Onsager's bound for 62 line charges in a round harmonic trap

62 classical line charges (or point vortices) move in a plane: 2 of kind A (charge q = 3, stiffness s = 1), 10 of kind B (charge q = 3, stiffness s = 3) and 50 of kind C (charge q = 1, stiffness s = 6). A pair at distance r has the energy −qq′ ln r, and the trap gives each particle qsρ²/2, where ρ is its distance from the centre. Enclose the lowest energy E₀.

Bounds are rounded outwards (lower ones down, upper ones up). Percentage gaps come from the printed bounds.

Onsager's idea is to smear each charge over a disc of radius a. By Newton's theorem that can only lower the repulsions, and it adds the self-energy q²(1/8 − ½ ln a). The result is a charged fluid, whose energy is convex in its density, so it can't lie below the fluid's equilibrium.

The fluid. A layer that encloses the charge y balances at ρ² = y/s, and adds (y/2)(1 − ln(y/s)) per unit charge, whose integral is y²(3/8 − ¼ ln(y/s)). Stiffer kinds lie inside, with empty gaps between them.
kind | y | ρ | energy
C | 0 to 50 | 0 to 2.887 | −387.7
B | 50 to 80 | 4.082 to 5.164 | −2032.6
A | 80 to 86 | 8.944 to 9.274 | −851.3
The total is −3271.6.

Smearing also raises a particle's trap energy by (1/4)qsa². The two costs are least at a² = q/s, when the disc has the fluid's density, and then total q²(3/8 − ½ ln a). The table uses the unrounded a.
kind | a | cost each | cost in all
A | 1.7321 | 0.90312 | 1.8
B | 1 | 3.375 | 33.8
C | 0.4082 | 0.82294 | 41.1
Subtracting 76.7 gives E₀ ≥ −3348.3.

The best of 300 numerical descents gives −3348.3 ≤ E₀ ≤ −3325.8. Its particles lie at these ρ:
kind | fluid | crystal | 2a | median distance to the nearest particle of any kind
A | 8.94–9.27 | 2 at 8.98 | 3.46 | 5.03
B | 4.08–5.16 | 10 at 4.55–4.65 | 2.00 | 2.10
C | 0.00–2.89 | 4 at 0.48–0.53, 10 at 1.11–1.25, 15 at 1.83–1.95, 21 at 2.51–2.59 | 0.82 | 0.72

Overlapping discs account for 0.2% of the gap (uncertified, from unrounded values): 91 CC pairs within 0.82, the closest at 0.69. The rest is the smeared crystal's energy above the fluid's. Relative to Σq² = 158, the gap is 14%. Other shapes, each at its best size, do no better:
smearing | lower bound | gap
hollow rings | −3356.0 | 19%
Gaussian clouds | −3351.4 | 16%
discs of one radius, 0.632 | −3367.2 | 26%